Exactly solvable pieces for the spin-1 Heisenberg model on the anisotropic triangular lattice, J = (1/2, 1)

Spins 1 sit on the infinite anisotropic triangular lattice. Its 2D cell has one site (A), and A(0,1) is A shifted by (0,1) cells. Each cell's three bonds form two symmetry classes:
class 1, J₁ = 1/2: A–A(0,1), A–A(1,−1) (making a connected net)
class 2, J₂ = 1: A–A(1,0) (making chains)
H = Σ J Sᵢ·Sⱼ counts each bond once, with ħ = 1. Bound the ground-state energy per site, e.

Decimal bounds are rounded outwards (lower ones down, upper ones up). Gaps and percentages come from the printed numbers.

Let cₖ be the mean of ⟨S·S⟩ over class k. The classes have 2 and 1 bonds per site, so e = c₁ + c₂. An operator inequality on a small piece, averaged over its symmetry copies, constrains c₁ and c₂ in any state. Minimizing e under such constraints gives a lower bound. A piece's sites are numbered as listed, and a sum of spins shares its letter with its quantum number.

Single bonds allow −2 ≤ c₁, c₂ ≤ 1, so e ≥ −4, with the optimum c = (−2, −2).

Stars.
(a) On the four-arm star {A, A(1,0), A(−1,0), A(0,1), A(0,−1)}, K = S₂+S₃+S₄+S₅ and T = S₁+K give S₁·K = (1/2)T(T+1) − (1/2)K(K+1) − 1, with minimum −5 at (K, T) = (4, 3) (next −4 at (3, 2), then −3 at (2, 1)). Its bonds 1–4, 1–5 (class 1) and 1–2, 1–3 (class 2) give 2c₁ + 2c₂ ≥ −5, which the last optimum's −8 violates.
By (a), e = (1/2)(2c₁ + 2c₂) ≥ −5/2, now at c = (−1, −3/2).

Simplices.
(b) On the triangle {A, A(1,0), A(0,1)}, T = S₁+S₂+S₃ gives S₁·S₂ + S₁·S₃ + S₂·S₃ = (1/2)T(T+1) − 3, with minimum −3 at T = 0 (next −2 at 1, then 0 at 2). Its bonds 1–3, 2–3 (class 1) and 1–2 (class 2) give 2c₁ + c₂ ≥ −3, which the last optimum's −7/2 violates.
The new optimum also rests on a piece of an earlier kind.
(c) On the two-arm star {A, A(1,0), A(−1,0)}, K = S₂+S₃ and T = S₁+K give S₁·K = (1/2)T(T+1) − (1/2)K(K+1) − 1, with minimum −3 at (K, T) = (2, 1) (next −2 at (1, 0), then −1 at (1, 1) and (2, 2)). Its two bonds of class 2 give 2c₂ ≥ −3, which the last optimum's −3 just meets.
By (c) and (b), e = (1/4)(2c₂) + (1/2)(2c₁ + c₂) ≥ −3/4 − 3/2 = −9/4, now at c = (−3/4, −3/2).

Complete multipartite pieces.
(d) On the square {A, A(0,1), A(1,0), A(−1,1)} (opposite corners first), K = S₁+S₂, L = S₃+S₄ and T = K+L give K·L = (1/2)T(T+1) − (1/2)L(L+1) − (1/2)K(K+1), with minimum −6 at (K, L, T) = (2, 2, 0) (next −5 at (2, 2, 1)). Its bonds 1–4, 2–3 (class 1) and 1–3, 2–4 (class 2) give 2c₁ + 2c₂ ≥ −6, which the last optimum's −9/2 satisfies.
They gain nothing, as c = (−3/4, −3/2) still satisfies both inequalities kept for these pieces. The other is 4c₁ ≥ −6, from equal weights on the square {A, A(1,0), A(0,1), A(1,−1)} (opposite corners first).

Pieces with weighted inner bonds.
(e) On the 7-site piece {A, A(1,0), A(−1,0), A(0,1), A(−1,1), A(0,−1), A(1,−1)}, K = S₄+S₅, L = S₆+S₇, M = S₂+S₃+K+L and T = S₁+M give S₁·M + S₆·S₇ + S₄·S₅ = (1/2)T(T+1) − (1/2)M(M+1) + (1/2)L(L+1) + (1/2)K(K+1) − 5, with minimum −7 at (K, L, M, T) = (0, 0, 2, 1), (0, 1, 3, 2) and (1, 1, 4, 3) (next −6), up to swapping like groups of sites. Its bonds 1–4, 1–5, 1–6, 1–7 (class 1) and 1–2, 1–3, 4–5, 6–7 (class 2) give 4c₁ + 4c₂ ≥ −7, which the last optimum's −9 violates.
By (e), e = (1/4)(4c₁ + 4c₂) ≥ −7/4, now at c = (−3/8, −11/8).

Trial states give upper bounds.
Point the spins in a plane, and turn them by 150° and 255° per cell along the two axes. Then c₁ = cos 105° and c₂ = cos 150°, so e ≤ −1.1248.
Put A up, reversing with each step along the first axis. Then 1 of 2 and 1 of 1 bonds are antiparallel, so c = (0, −1) and e ≤ −1.
On each antiparallel bond of class 2, with i up and j down, now apply exp(−2iθ SˣᵢSʸⱼ), and write s = sin θ, u = cos θ. These gates commute, and a partner of spin S shortens a site's mean spin by u^(2S). Summing 2S over a site's partners gives m = 4. With g = uᵐ⁻¹, a gated bond's ⟨S·S⟩ is multiplied by gᵢgⱼ + s(gᵢ + gⱼ), and any other's by u^(2S) for each partner that its ends don't share:
  c₁ = 0
  c₂ = −u⁶ − 2su³
At s = 0.27, c ≈ (0, −1.278896) and e ≤ −1.2788.
Or isolate the bond {A, A(1,0)}, repeated by (1,1) and (1,−1). Rotation-averaged ground states make all other bonds vanish. So e ≤ (−2)/2 = −1.

Each row keeps the pieces above it, except in the last column. Gaps run from the exact fractions above to the −1.2788 of the gated state, relative to its magnitude.
pieces added | inequalities kept for these pieces (the strongest for each left side) | e ≥ | gap | e ≥ from these and single bonds
single bonds | 4 | −4.0000 | 213% | −4.0000
stars | 6 | −2.5000 | 95% | −2.5000
simplices | 1 | −2.2500 | 76% | −2.5000
complete multipartite pieces | 2 | −2.2500 | 76% | −3.0000
pieces with weighted inner bonds | 36 | −1.7500 | 37% | −1.7500
The last column also rests on:
  for simplices, e = (1/2)c₂ + (1/2)(2c₁ + c₂) ≥ −1 − 3/2 = −5/2
  for complete multipartite pieces, e = (1/2)(2c₁ + 2c₂) ≥ −3
Of the inequalities kept in all rows together, 39 aren't printed above, as no bound in the table needs them.

So −1.7500 ≤ e ≤ −1.2788. With e ≤ −1.2788, single bonds and the lettered inequalities force −1.722 ≤ c₁ ≤ 0.222; −1.500 ≤ c₂ ≤ 0.443.

Varying J₁ alone also uses:
  8c₁ + 2c₂ ≥ −8, from weights 2 (1–2, 1–3, 1–4, 1–5) and 1 (2–3, 4–5) on the bow tie {A, A(0,1), A(−1,1), A(0,−1), A(1,−1)}
  10c₁ + 5c₂ ≥ −11, from weights 2 (1–2, 1–3, 1–4, 1–5, 1–6, 1–7) and 1 (2–3, 4–5, 6–7) on the three-triangle windmill {A, A(1,0), A(0,1), A(−1,0), A(−1,1), A(0,−1), A(1,−1)}
  12c₁ + 4c₂ ≥ −12, from weights 2 (1–2, 1–3, 1–4, 1–5, 1–6, 1–7) and 1 (2–3, 2–4, 5–6, 5–7) on the 7-site piece {A, A(1,0), A(0,1), A(1,−1), A(−1,0), A(0,−1), A(−1,1)}
  10c₁ + 6c₂ ≥ −12, from weights 2 (1–2, 1–3, 1–4, 1–5, 1–6, 1–7, 6–7) and 1 (2–3, 4–5) on the three-triangle windmill {A, A(1,0), A(0,1), A(−1,0), A(−1,1), A(0,−1), A(1,−1)}
The bound is then a broken line:
J₁ | optimal c | e ≥
0 to 1/2 | (−1/4, −3/2) | −3/2 − (1/2)J₁
1/2 to 5/6 | (−3/8, −11/8) | −11/8 − (3/4)J₁
5/6 to 1 | (−3/5, −1) | −1 − (6/5)J₁
1 to 3/2 | (−4/5, −3/5) | −3/5 − (8/5)J₁
3/2 to 2 | (−1, 0) | −2J₁